Gap of an Ising-like XXZ ferromagnet on the stack of honeycomb layers

Spins ½ sit on the stack of honeycomb layers (each site has 3 in-plane bonds and 2 interlayer bonds). H sums a term h over the bonds: P + 3Q on in-plane bonds and P + Q on interlayer bonds, where P projects on |↑↑⟩ − |↓↓⟩ and Q on the singlet. Bound the least nonzero level Δ in the limit of large tori.

All bounds are rounded outwards (lower ones down, upper ones up). The percentage width comes from the printed bounds.

In Pauli matrices, h = 1 − XX′ − (1/2)YY′ − (1/2)ZZ′ on in-plane bonds and h = 1/2 − (1/2)XX′ on interlayer bonds. The two uniform products of |↑⟩ ± |↓⟩ have zero energy, and overlap by 0 per site.

Upper bounds. Call one ground state's spin 0 and the orthogonal spin 1. Then h on in-plane bonds gives 01 the energy 2, with amplitude −1 for 01 ↔ 10; h on interlayer bonds gives 01 the energy 1, with amplitude 0 for 01 ↔ 10. Waves of a few flips become orthogonal to both ground states on large tori. One flip spread evenly over all sites costs 3 × 1 + 2 × 1 = 5.

Lower bounds come from H² ≥ γH. In H², products of disjoint bonds are ≥ 0, and adjacent ones obey {h,h′} ≥ −c(h + h′), with c set by the worse parity sector of three spins:
in-plane then in-plane, on ↑↑↑, ↓↓↑, ↓↑↓, ↑↓↓: h + h′ = [[2,−1,0,−1], [−1,4,−3,0], [0,−3,6,−3], [−1,0,−3,4]]/2, {h,h′} = [[1,−2,3,−2], [−2,3,−6,5], [3,−6,9,−6], [−2,5,−6,3]]/2, c = 1/2
in-plane then interlayer, on ↑↑↑, ↓↓↑, ↓↑↓, ↑↓↓: h + h′ = [[2,−1,0,−1], [−1,2,−1,0], [0,−1,4,−3], [−1,0,−3,4]]/2, {h,h′} = [[1,−1,2,−2], [−1,1,−2,2], [2,−2,3,−3], [−2,2,−3,3]]/2, c = (−3 + √14)/5 ≤ 0.149
interlayer then interlayer, on ↑↑↑, ↓↓↑, ↓↑↓, ↑↓↓: h + h′ = [[2,−1,0,−1], [−1,2,−1,0], [0,−1,2,−1], [−1,0,−1,2]]/2, {h,h′} = [[1,−1,1,−1], [−1,1,−1,1], [1,−1,1,−1], [−1,1,−1,1]]/2, c = 0
Also h ≤ h² ≤ 3h on in-plane bonds and h² = h on interlayer bonds. So the weakest bonds, the in-plane ones, are left with γ = 1 − 4 × 1/2 − 4 × 0.149 ≈ −1.6, which proves nothing.

Knabe's argument squares the star of bonds at each site, which counts each adjacent pair once and each h² twice. The star of 5 has gap 1. Then the weakest bonds, the in-plane ones, are left with γ = 1 + 1 − 3 ≈ −1.0, which proves nothing.
The squares of bonds have gap 2. Square each instead, correct the count of h², and pay c for the adjacent pairs left over. Then the weakest bonds, the in-plane ones, are left with γ = 2 × 2 − 3 − 4 × 1/2 ≈ −1.0, which proves nothing.

A semidefinite program instead splits H² − γH, sharing out its nearby products and each P and Q among clusters so that every cluster's operator is ≥ 0:
clusters added | shapes so far | unknown weights | Δ ≥ | seconds
three connected sites | 3 | 8 | 0.211 | 0.03
a site with its neighbours and all their mutual bonds | 4 | 15 | 0.999 | 0.06
loops of 4 and 6 sites | 6 | 27 | 3.99 | 0.1
all connected sets of 4 | 16 | 90 | 3.99 | 0.2
all connected sets of 5 | 46 | 449 | 3.99 | 1
two loops with a common bond, up to 7 sites | 48 | 477 | 4.99995 | 1
Without the products of disjoint bonds, the last row would give 0.999.

So 4.99995 ≤ Δ ≤ 5, a width of 0.0010% of the upper bound.